Intermediate Hamiltonians for a Coulomb potential with core polarization

In the continuum in three dimensions, H = −½∇² + V(r) in atomic units, with V(r) = −1/r − 10/(r² + 4)². Bound the lowest level E with ℓ = 0 and with ℓ = 1, by splitting off a solvable Coulomb Hamiltonian H₀ and projecting the rest on N functions. Errors, in brackets, are relative to the binding energy.

Bounds are rounded outwards (lower ones down, upper ones up), and the Sturmians' κ and Z in the safe direction. Errors come from the printed numbers.

Write H = H₀ + W with W > 0. By Cauchy–Schwarz, W ≥ Σ|i⟩(B⁻¹)ᵢⱼ⟨j| for any N functions, where Bᵢⱼ = ⟨i|1/W|j⟩. Bazley takes H₀'s lowest eigenstates, so the levels are bounded below by those of an N×N matrix, but capped at the first level of H₀ that is left out. Ritz's upper bound uses ⟨i|W|j⟩ in place of B⁻¹. Integrals and eigenvalues are enclosed in interval arithmetic, and errors are measured from the middle of a validated node count's interval. The tables give that matrix's lowest eigenvalue, the cap, and the resulting bounds.

For ℓ = 0, −0.83723188 < E < −0.83723187, and the next level is between −0.1660 and −0.1659. The base potential −1.5/r leaves W = 0.5/r − 10/(4 + r²)². H₀'s levels begin −9/8, −9/32 and −1/8, and its first two reduced radial functions are r e^(−3r/2) and (1 − 3r/4)r e^(−3r/4). In the first, ⟨1/W⟩ ≈ 7.39700, whose inverse 0.135190 replaces ⟨W⟩ ≈ 0.339039. For N = 2, with normalized functions, B ≈ [[7.397004, −1.076505], [−1.076505, 10.42807]] and B⁻¹ ≈ [[0.137252, 0.0141687], [0.0141687, 0.0973577]].
N | matrix's lowest | cap | lower | Ritz | lower, next level
1 | −0.9898 | −9/32 | −0.990 (18%) | −0.785 (6.2%) | −0.282 (70%)
2 | −0.9880 | −1/8 | −0.988 (18%) | −0.796 (4.9%) | −0.184 (11%)
3 | −0.9875 | −9/128 | −0.988 (18%) | −0.798 (4.7%) | −0.183 (10%)
4 | −0.9872 | −0.045 | −0.988 (18%) | −0.799 (4.6%) | −0.183 (10%)
6 | −0.98704 | −9/392 | −0.988 (18%) | −0.800 (4.4%) | −0.183 (10%)

The deeper base −9.4/r, tuned for N = 6, has the levels −44.18, −11.045 and −2209/450. In its lowest state, ⟨1/W⟩ ≈ 0.0192911, whose inverse 51.8374 replaces ⟨W⟩ ≈ 78.3453. For N = 2, with normalized functions, B ≈ [[0.01929107, −0.007344322], [−0.007344322, 0.07916623]] and B⁻¹ ≈ [[53.7353, 4.98507], [4.98507, 13.0941]].
N | matrix's lowest | cap | lower | Ritz | lower, next level
1 | 7.657 | −11.045 | −11.1 (1230%) | 34.2 (4180%) | −11.1 (6590%)
2 | −0.4377 | −2209/450 | −4.91 (486%) | 0.151 (118%) | −4.91 (2860%)
3 | −0.8888 | −2.76125 | −2.77 (231%) | −0.766 (8.5%) | −2.77 (1570%)
4 | −0.9007 | −1.7672 | −1.768 (111%) | −0.803 (4.1%) | −1.77 (967%)
6 | −0.9007 | −2209/2450 | −0.902 (7.7%) | −0.803 (4.1%) | −0.902 (444%)
The cap sets the lower bound on E at N = 1, 2, 3, 4 and 6.

Bound Coulomb states are not complete, but the Sturmians Sₙ, which are r e^(−κr) times Laguerre polynomials orthonormal in the weight 1/r, are. With a base −Z/r, they make H₀ + ½κ² diagonal, with entries κ(n + 1) − Z for n = 0, 1, …. Projecting W on Sₙ/r then proves E ≥ −½κ² if that diagonal plus B⁻¹ is positive, and no omitted entry is negative. Any Z ≥ 1.5 keeps W positive, and Z is taken about as large as the omitted entries allow. The Ritz column uses its own κ, at which −½κ² is its result. For N = 1, κ = 1.2972 and Z = 2.5 give the entries −1.2028 and 0.0944, and B⁻¹ ≈ 1.20290 lifts the first to 0.00010. For N = 2, κ = 1.29426 and Z = 3.8 give the entries −2.50574, −1.21148 and 0.08278. Then B ≈ [[0.39887145, −0.0095848917], [−0.0095848917, 0.39215955]], and the sum [[0.0028067, 0.061312], [0.061312, 1.3400]] has determinant 1.8×10⁻⁶.
N | κ | Z | lower | Sturmian Ritz | time
1 | 1.2972 | 2.5 | −0.8414 (0.50%) | −0.8307 (0.78%) | 0.1 s
2 | 1.29426 | 3.8 | −0.83756 (0.039%) | −0.8341 (0.37%) | 0.3 s
3 | 1.294029 | 5.1 | −0.837256 (0.0029%) | −0.83681 (0.050%) | 0.6 s
4 | 1.2940153 | 6.4 | −0.8372378 (0.00071%) | −0.837207 (0.0030%) | 0.8 s
From below, one Sturmian beats the best result with six bound states.

For ℓ = 1, −0.1844125 < E < −0.1844124, and the next level is between −0.067778 and −0.067777. With the base −1.5/r, H₀'s levels begin −9/32, −1/8 and −9/128, and its first two reduced radial functions are r²e^(−3r/4) and (1 − r/4)r²e^(−r/2). In the first, ⟨1/W⟩ ≈ 10.577438, whose inverse 0.0945409 replaces ⟨W⟩ ≈ 0.0974568. For N = 2, with normalized functions, B ≈ [[10.57744, −1.080150], [−1.080150, 17.85572]] and B⁻¹ ≈ [[0.0951285, 0.00575463], [0.00575463, 0.0563526]].
N | matrix's lowest | cap | lower | Ritz | lower, next level
1 | −0.18671 | −1/8 | −0.1868 (1.3%) | −0.18379 (0.34%) | −0.1250 (84%)
2 | −0.186403 | −9/128 | −0.1865 (1.1%) | −0.18426 (0.083%) | −0.0704 (3.9%)
3 | −0.18637 | −0.045 | −0.1864 (1.1%) | −0.18429 (0.066%) | −0.06850 (1.1%)
4 | −0.18636 | −1/32 | −0.1864 (1.1%) | −0.18429 (0.066%) | −0.06841 (0.93%)
6 | −0.18635 | −9/512 | −0.1864 (1.1%) | −0.18429 (0.066%) | −0.06834 (0.83%)

The deeper base −4.7/r, tuned for N = 6, has the levels −2.76125, −2209/1800 and −0.6903125. In its lowest state, ⟨1/W⟩ ≈ 0.3187534, whose inverse 3.13722 replaces ⟨W⟩ ≈ 3.95780. For N = 2, with normalized functions, B ≈ [[0.3187534, −0.1085724], [−0.1085724, 0.7576191]] and B⁻¹ ≈ [[3.29822, 0.472659], [0.472659, 1.38766]].
N | matrix's lowest | cap | lower | Ritz | lower, next level
1 | 0.3760 | −2209/1800 | −1.23 (567%) | 1.20 (751%) | −1.23 (1710%)
2 | −0.1601 | −0.6903125 | −0.691 (275%) | −0.143 (22%) | −0.691 (920%)
3 | −0.184909 | −0.4418 | −0.442 (140%) | −0.1815 (1.6%) | −0.442 (552%)
4 | −0.18548 | −2209/7200 | −0.307 (66%) | −0.1831 (0.71%) | −0.307 (353%)
6 | −0.18548 | −0.172578 | −0.1855 (0.59%) | −0.1831 (0.71%) | −0.173 (155%)
The cap sets the lower bound on E at N = 1, 2, 3 and 4.

With Sturmians, the entries are κ(n + 2) − Z. For N = 1, κ = 0.6101 and Z = 1.82 give the entries −0.5998 and 0.0103, and B⁻¹ ≈ 0.599836 lifts the first to 0.000036. For N = 2, κ = 0.60774 and Z = 2.43 give the entries −1.21452, −0.60678 and 0.00096. Then B ≈ [[0.817222, 0.0724066], [0.0724066, 0.794727]], and the sum [[0.0190958, −0.112393], [−0.112393, 0.661754]] has determinant 4.5×10⁻⁶.
N | κ | Z | lower | Sturmian Ritz | time
1 | 0.6101 | 1.82 | −0.1862 (0.97%) | −0.1764 (4.3%) | 0.2 s
2 | 0.60774 | 2.43 | −0.18468 (0.15%) | −0.1833 (0.60%) | 0.4 s
3 | 0.60752 | 3 | −0.18455 (0.075%) | −0.18425 (0.088%) | 0.7 s
4 | 0.60742 | 3.6 | −0.184480 (0.037%) | −0.18429 (0.066%) | 1.0 s
6 | 0.607331 | 4.8 | −0.184426 (0.0073%) | −0.184339 (0.040%) | 1.7 s
From below, two Sturmians beat the best result with six bound states.